Twelve strictly correlated electrons in a dome-shaped dot with a Gaussian core

In the continuous plane, twelve electrons have a density ρ that is the sum of a part ∝ exp(−r²), holding 0.5, and a part ∝ (1 − r²/36) for r < 6, holding 11.5. Pairs at distance d repel with w = 1/d. V is the least mean repulsion of any plan, a joint distribution of the 12 positions with density ρ.

Bounds on V are rounded outwards (lower ones down, upper ones up), and percentages come from the printed numbers unless stated otherwise.

A first bound uses only ∫r²ρ = 0.5·1 + 11.5·12 = 138.5. As Σ_{i<j} d² = 12Σ|r_i|² − |Σr_i|², the mean d² of the 66 pairs is at most (2/11)·138.5 ≈ 25.2, and since w is falling and convex in d², V is at least 66 times w at that d²: V ≥ 13.1.

Upper bounds. The mean number N(r) within r is 1, 2, … at r = 1.03, 1.58, 2.04, 2.44, 2.81, 3.16, 3.50, 3.84, 4.20, 4.58, 5.04. Cut ρ into 2400 thin annuli of equal weight, deal them into 200 equally likely configurations, optimize each one's angles and rotate it at random. Placing electrons at N(r) = t, 1 + t, 2 + t, … for 0 < t < 1 gives V ≤ 16.8946, the zigzag t, 2 − t, 2 + t, 4 − t, 4 + t, … gives 16.8489, and annealing the deal gives 16.8380 (10 s).

Lower bounds. Suppose w ≥ g = u(r) + u(r′) + Σ_{l≤L} K_l(r, r′) cos lθ at all radii and mutual angles θ, where each kernel K_l is positive semidefinite. Summed over all pairs and self-pairs, its term is a sum of squared multipole moments, which average at least those of ρ (zero for l > 0). So V ≥ 11∫ρu + ½∬ρρK₀ − ½Σ∫ρK_l(r, r). A semidefinite program finds g in 20 radial splines, and interval arithmetic checks it everywhere, lowering it slightly where needed. Gaps to the best plan are relative to its repulsion:
L | unknowns | V ≥ | gap | time | g at r = r′ = 3.2
0 | 210 | 11.9377 | 29% | 5 s | 0.156
1 | 420 | 15.0923 | 10% | 7 s | 0.220 + 0.091 cos θ
2 | 630 | 16.1901 | 3.8% | 7 s | 0.257 + 0.144 cos θ + 0.044 cos 2θ
3 | 840 | 16.6170 | 1.3% | 8 s | 0.281 + 0.182 cos θ + 0.073 cos 2θ + 0.023 cos 3θ
4 | 1050 | 16.7692 | 0.41% | 9 s | 0.298 + 0.208 cos θ + 0.094 cos 2θ + 0.039 cos 3θ + 0.012 cos 4θ
6 | 1470 | 16.8206 | 0.10% | 13 s | 0.311 + 0.229 cos θ + 0.111 cos 2θ + 0.053 cos 3θ + 0.022 cos 4θ + 0.008 cos 5θ + 0.001 cos 6θ
8 | 1890 | 16.8210 | 0.10% | 17 s | 0.311 + 0.229 cos θ + 0.111 cos 2θ + 0.053 cos 3θ + 0.022 cos 4θ + 0.008 cos 5θ + 0.001 cos 6θ
Terms of g under 0.0005 in size are left out.

So 16.8210 ≤ V ≤ 16.8380. What follows is uncertified. In the best plan, multipole fluctuations account for 3% of the unrounded gap (l = 0), 8% (l = 1), 14% (l = 2), 3% (l = 3), 4% (l = 4), 2% (l = 5) and 3% (l = 6). The rest is any other l, w − g on the plan's pairs, and discretization.

The bound's derivative approximates the Kantorovich potential v = δV/δρ; a trap −v would balance the repulsion. The last three columns are averages over the best plan, for an electron at r and for the count within r:
r | N(r) | ρ | v − v(5.6) | r² × outward force | distance to nearest neighbour | count's variance
0.43 | 0.20 | 0.33 | 2.19 | 0.03 | 2.0 | 0.16
0.77 | 0.60 | 0.29 | 2.12 | 0.14 | 2.0 | 0.24
1.5 | 1.84 | 0.21 | 1.87 | 0.89 | 2.0 | 0.29
2 | 2.90 | 0.18 | 1.67 | 1.74 | 2.1 | 0.09
2.5 | 4.15 | 0.17 | 1.44 | 3.05 | 2.3 | 0.15
3 | 5.53 | 0.15 | 1.19 | 4.66 | 2.3 | 0.48
3.4 | 6.70 | 0.14 | 0.977 | 6.16 | 2.4 | 0.54
3.8 | 7.88 | 0.12 | 0.771 | 7.31 | 2.6 | 0.15
4.2 | 9.01 | 0.10 | 0.574 | 8.31 | 2.8 | 0.41
4.7 | 10.28 | 0.079 | 0.348 | 9.40 | 2.8 | 0.37
5.3 | 11.44 | 0.045 | 0.110 | 10.29 | 3.2 | 0.25
5.6 | 11.81 | 0.026 | 0 | 10.58 | 3.3 | 0.15

How closely the rounded series for g follow w at r = r′ = 3.2 (rounded and not yet lowered, they can slightly exceed it):
θ | w | L = 1 | L = 2 | L = 4 | L = 8
15° | 1.197 | 0.308 | 0.434 | 0.614 | 0.679
30° | 0.604 | 0.299 | 0.404 | 0.519 | 0.546
45° | 0.408 | 0.284 | 0.359 | 0.406 | 0.408
60° | 0.312 | 0.266 | 0.307 | 0.310 | 0.311
75° | 0.257 | 0.244 | 0.256 | 0.249 | 0.255
90° | 0.221 | 0.220 | 0.213 | 0.216 | 0.221
105° | 0.197 | 0.196 | 0.182 | 0.196 | 0.196
120° | 0.180 | 0.175 | 0.163 | 0.180 | 0.180
150° | 0.162 | 0.141 | 0.154 | 0.159 | 0.163
180° | 0.156 | 0.129 | 0.157 | 0.157 | 0.155

Each program's dual is a relaxed pair distribution. In any plan 12 + 2⟨Σ_{i<j} cos lθ⟩ is a mean square, but these distributions need to keep it nonnegative only for l ≤ L:
l | L = 1 | L = 2 | L = 4 | L = 8 | plan
1 | 0.4 | 0.1 | 0.3 | 0.3 | 0.4
2 | −114 | 1.6 | 0.3 | 0.4 | 0.6
3 | 43 | −103 | 2.8 | 1.0 | 0.8
4 | 126 | 51 | 7 | 10 | 10
5 | −36 | 22 | −54 | 2.9 | 2.3
6 | −83 | 102 | 66 | 1.6 | 2.1

Some of the plan's configurations, as radii and angles from the outermost, with their repulsion before rounding:
5.0 at 0°, 4.8 at 74°, 4.4 at 290°, 4.3 at 184°, 3.7 at 232°, 3.6 at 135°, 2.6 at 34°, 2.5 at 331°, 2.2 at 96°, 1.9 at 266°, 1.7 at 181°, 0.30 at 19°: repulsion 16.8
5.3 at 0°, 4.8 at 78°, 4.6 at 284°, 4.1 at 182°, 3.5 at 228°, 3.5 at 135°, 2.8 at 33°, 2.7 at 330°, 2.1 at 92°, 2.0 at 270°, 1.4 at 180°, 0.53 at 7°: repulsion 16.8
5.5 at 0°, 4.9 at 81°, 4.8 at 280°, 4.0 at 181°, 3.3 at 135°, 3.3 at 226°, 2.9 at 33°, 2.9 at 328°, 2.1 at 89°, 2.0 at 272°, 1.3 at 180°, 0.70 at 3°: repulsion 16.8
5.5 at 0°, 4.6 at 83°, 4.3 at 157°, 4.0 at 208°, 3.8 at 300°, 3.3 at 252°, 3.0 at 42°, 2.6 at 117°, 2.4 at 346°, 1.7 at 183°, 1.2 at 278°, 0.84 at 67°: repulsion 16.9
5.6 at 0°, 4.5 at 163°, 4.3 at 85°, 4.1 at 215°, 3.7 at 304°, 3.2 at 258°, 3.1 at 42°, 2.8 at 125°, 2.3 at 349°, 1.8 at 187°, 0.97 at 78°, 0.97 at 280°: repulsion 16.9